The hyperfine ground state of a colour centre with 18 nuclei

A spin 1, S₁, has H = Σ A S₁·I (model values, MHz) with 1 × ²⁹Si (I = 1/2, A = 60), 1 × ¹³C (I = 1/2, A = 30), 2 × ¹³C (I = 1/2, A = 20), 1 × ¹³C (I = 1/2, A = 15), 3 × ¹³C (I = 1/2, A = 10), 2 × ¹³C (I = 1/2, A = 5), 2 × ¹³C (I = 1/2, A = −8) and 6 × ¹³C (I = 1/2, A = −40). Bound the lowest energy E₀.

Bounds are rounded outwards (lower ones down, upper ones up), term by term in the sums for δ and for the coupled state. Errors come from the printed bounds.

E₀ is at least the sum of the minima of H's parts, and for spins a ≤ b a dot product lies between −a(b+1) and ab. Nucleus by nucleus, E₀ ≥ −60×(1/2)×(1 + 1) − 30×(1/2)×(1 + 1) − 2×20×(1/2)×(1 + 1) − 15×(1/2)×(1 + 1) − 3×10×(1/2)×(1 + 1) − 2×5×(1/2)×(1 + 1) − 2×8×1×(1/2) − 6×40×1×(1/2) = −313.

Call the groups' total spins S₂ to S₉. A star of bonds has no sign problem, so by Perron–Frobenius the ground state has each at its largest size, K = 1/2 for S₂, 1/2 for S₃, 2×1/2 = 1 for S₄, 1/2 for S₅, 3×1/2 = 3/2 for S₆, 2×1/2 = 1 for S₇, 2×1/2 = 1 for S₈ and 6×1/2 = 3 for S₉. Lieb–Mattis gives its total spin, S = |1/2 + 1/2 + 1 + 1/2 + 3/2 + 1 − 1 − 3 − 1| = 0. The collinear state gives E₀ ≤ −1×(60×1/2 + 30×1/2 + 20×1 + 15×1/2 + 10×3/2 + 5×1 + 8×1 + 40×3) = −220.5, and group by group E₀ ≥ −60×(1/2)×(1 + 1) − 30×(1/2)×(1 + 1) − 20×1×(1 + 1) − 15×(1/2)×(1 + 1) − 10×1×(3/2 + 1) − 5×1×(1 + 1) − 8×1×1 − 40×1×3 = −308.

Slice the couplings into nested layers, each with one coupling to a sum of spins S(…):
  30 S₁·S₂ ≥ −30×(1/2)×(1 + 1) = −30
  10 S₁·S(2,3) ≥ −10×1×(1 + 1) = −20
  5 S₁·S(2,3,4) ≥ −5×1×(2 + 1) = −15
  5 S₁·S(2,3,4,5) ≥ −5×1×(5/2 + 1) = −17.5
  5 S₁·S(2…6) ≥ −5×1×(4 + 1) = −25
  5 S₁·S(2…7) ≥ −5×1×(5 + 1) = −30
  −8 S₁·S₈ ≥ −8×1×1 = −8
  −40 S₁·S₉ ≥ −40×1×3 = −120
So E₀ ≥ −265.5.

The negative couplings give at least −128, and the positive ones can be treated better. Split S₁ into 2 spins 1/2, and minimize each alone. For spin 1/2 and A > 0 the ground state has every group up and the central spin down, mixed with single flip-flops. Its energy is −ΣAK/2 − δ, where the secular equation reads δ = Σ A²K/(2ΣAK + 2δ − A). Here 2ΣAK = 185 and A²K = 60²×1/2 = 1800, 30²×1/2 = 450, 20²×1 = 400, 15²×1/2 = 112.5, 10²×3/2 = 150, 5²×1 = 25. The right side falls with δ, so upper and lower bounds alternate, starting from half the largest A:
  δ ≤ 30 gives δ ≥ 1800/185 + 450/215 + 400/225 + 112.5/230 + 150/235 + 25/240 ≥ 9.72 + 2.09 + 1.77 + 0.48 + 0.63 + 0.1 = 14.79
  δ ≥ 14.79 gives δ ≤ 1800/154.58 + 450/184.58 + 400/194.58 + 112.5/199.58 + 150/204.58 + 25/209.58 ≤ 11.65 + 2.44 + 2.06 + 0.57 + 0.74 + 0.12 = 17.58
  δ ≤ 17.58 gives δ ≥ 1800/160.16 + 450/190.16 + 400/200.16 + 112.5/205.16 + 150/210.16 + 25/215.16 ≥ 11.238 + 2.366 + 1.998 + 0.548 + 0.713 + 0.116 = 16.979
  δ ≥ 16.979 gives δ ≤ 1800/158.958 + 450/188.958 + 400/198.958 + 112.5/203.958 + 150/208.958 + 25/213.958 ≤ 11.324 + 2.382 + 2.011 + 0.552 + 0.718 + 0.117 = 17.104
So E₀ ≥ −128 − 2×(185/4 + 17.104) = −254.708.

From above, couple spins of sizes a and b to c (a ⊗ b → c), step by step. In a coupled state Sᵢ acts as gᵢS(X) (projection theorem), with g = 1 at first. Joining X to Y adds the energy G times the product S(X)·S(Y), where G = Σ A gᵢgⱼ over the bonds between them:
  Align S(1,9) to 4: g = 1/4 for spin 1 and 3/4 for spin 3, inner bonds −40×3 = −120.
  Align S(3…7) to 9/2: g = 1/9 for spin 1/2, 2/9 for spin 1 and 1/3 for spin 3/2.
  S(1,9) with S₂, 4 ⊗ 1/2 → 7/2: product (15.75 − 20 − 0.75)/2 = −2.5, G = 60×(1/4) = 15, energy −37.5; g scales by (20 − 2.5)/15.75 = 10/9 and −1/9.
  S(1,2,9) with S₈, 7/2 ⊗ 1 → 9/2: product (24.75 − 15.75 − 2)/2 = 3.5, G = −8×(5/18) = −20/9, energy −70/9; g scales by (15.75 + 3.5)/24.75 = 7/9 and 2/9.
  S(1,2,8,9) with S(3…7), 9/2 ⊗ 9/2 → 0: product (0 − 24.75 − 24.75)/2 = −24.75, G = 30×(1/9)×(35/162) + 20×(35/162)×(2/9) + 15×(1/9)×(35/162) + 10×(35/162)×(1/3) + 5×(35/162)×(2/9) = 4375/1458, energy < −74.266.
So E₀ ≤ −120 − 37.5 − 70/9 − 74.266 < −239.54, with S = 0.

Diagonalizing 2324 states certifies −243.94 ≤ E₀ ≤ −243.93 MHz. Measured from the upper end, and relative to the 23.43 that it gains below the collinear state, the errors are 295% for nuclei, 273% for groups, 92% for layers, 46% for δ and 19% for the coupled state.